Anticommutation bounds for Ising bonds with mixed axes in a field on a pentagonal bipyramid

With Pauli matrices X, Y, Z on 7 sites, H is the sum of
2XᵢXⱼ on i–j = 1–2, 1–6, 1–7, 4–5, 5–6, 5–7
ZᵢZⱼ on i–j = 1–5, 2–6, 2–7, 3–6, 3–7, 4–6, 4–7
2YᵢYⱼ on i–j = 2–3, 3–4
−Zᵢ on every site
Bound its lowest eigenvalue E₀.

Bounds, including those on the stars' eigenvalues, are rounded outwards (lower ones down, upper ones up). Percentages come from the printed bounds.

The 22 terms alone give E₀ ≥ −8×2 − 14×1 = −30. If strings P anticommute in pairs, (Σ cP)² = Σ c². Split H into such groups, and add up their minima:
  2X₁X₂ + Z₂Z₇ + 2Y₂Y₃ ≥ −3
  2X₁X₆ − Z₁ ≥ −√5
  2X₁X₇ + Z₁Z₅ ≥ −√5
  2X₄X₅ + Z₄Z₆ + 2Y₃Y₄ ≥ −3
  2X₅X₆ + Z₃Z₆ ≥ −√5
  2X₅X₇ + Z₄Z₇ ≥ −√5
  the 8 terms left, one by one, ≥ −8
So E₀ ≥ −2×3 − 4×√5 − 8×1 ≥ −22.945.

Halving some terms between two groups does better:
  X₁X₂ + Z₂Z₆ + Y₂Y₃ ≥ −√3
  X₁X₂ + Y₂Y₃ − Z₂ ≥ −√3
  X₁X₆ − Z₁ ≥ −√2
  X₁X₆ − Z₆ ≥ −√2
  X₁X₇ + Z₃Z₇ ≥ −√2
  X₁X₇ − Z₇ ≥ −√2
  X₄X₅ + Z₄Z₆ + Y₃Y₄ ≥ −√3
  X₄X₅ + Y₃Y₄ − Z₄ ≥ −√3
  X₅X₆ + Z₃Z₆ ≥ −√2
  X₅X₆ − Z₅ ≥ −√2
  X₅X₇ + Z₁Z₅ ≥ −√2
  X₅X₇ + Z₂Z₇ ≥ −√2
  Z₄Z₇ ≥ −1
  −Z₃ ≥ −1
So E₀ ≥ −4×√3 − 8×√2 − 2×1 ≥ −20.242.

Or split H into stars, each with the field on a site and half of each of its bonds. Their lowest eigenvalues are at least −3.355 for {1,5}, −2.45 for {2,4}, −2.829 for {3} and −3.202 for {6,7}, so E₀ ≥ −20.843.

From above, take a stabilizer state with Z₃ = +1 and X₁X₂ = X₁X₆ = X₁X₇ = X₄X₅ = X₅X₆ = −1. Then X₅X₇ = X₁X₆·X₁X₇·X₅X₆ = −1. The other 15 terms average 0, as each anticommutes with one of these (Z₁Z₅ with X₁X₂, Z₂Z₆ with X₁X₂, Z₂Z₇ with X₁X₂, Z₃Z₆ with X₁X₆, Z₃Z₇ with X₁X₇, Z₄Z₆ with X₁X₆, Z₄Z₇ with X₁X₇, Y₂Y₃ with Z₃, …). So E₀ ≤ −6×2 − 1 = −13.

Diagonalization certifies −15.34788 ≤ E₀ ≤ −15.34787. Relative to that upper bound, the groups are 32% off, the stars 36% and the stabilizer state 15%. A moment bound minimizes ⟨H⟩ requiring only ⟨O†O⟩ ≥ 0, for O in the span of 1 and:
  the 21 single Paulis (34 moments after symmetry): E₀ ≥ −23.330, 52% off
  the 22 terms, knowing only which anticommute (Lovász): E₀ ≥ −19.727, 29% off
  the terms, with their true products (61 moments): E₀ ≥ −16.259, 5.9% off
  + all strings on a site or bond (380 moments, 0.3 s): E₀ ≥ −15.401, 0.35% off
  + products of touching terms (471 moments, 0.6 s): E₀ ≥ −15.364, 0.11% off
  + products of any two terms (770 moments, 4 s): E₀ ≥ −15.34788, <0.001% off

Uncertified means of each type of term:
term | Lovász | last relaxation | a ground state
XX | −0.657 | −0.846 | −0.846
ZZ | −0.699 | −0.218 | −0.218
YY | −0.469 | −0.538 | −0.538
Z | 0.725 | 0.217 | 0.217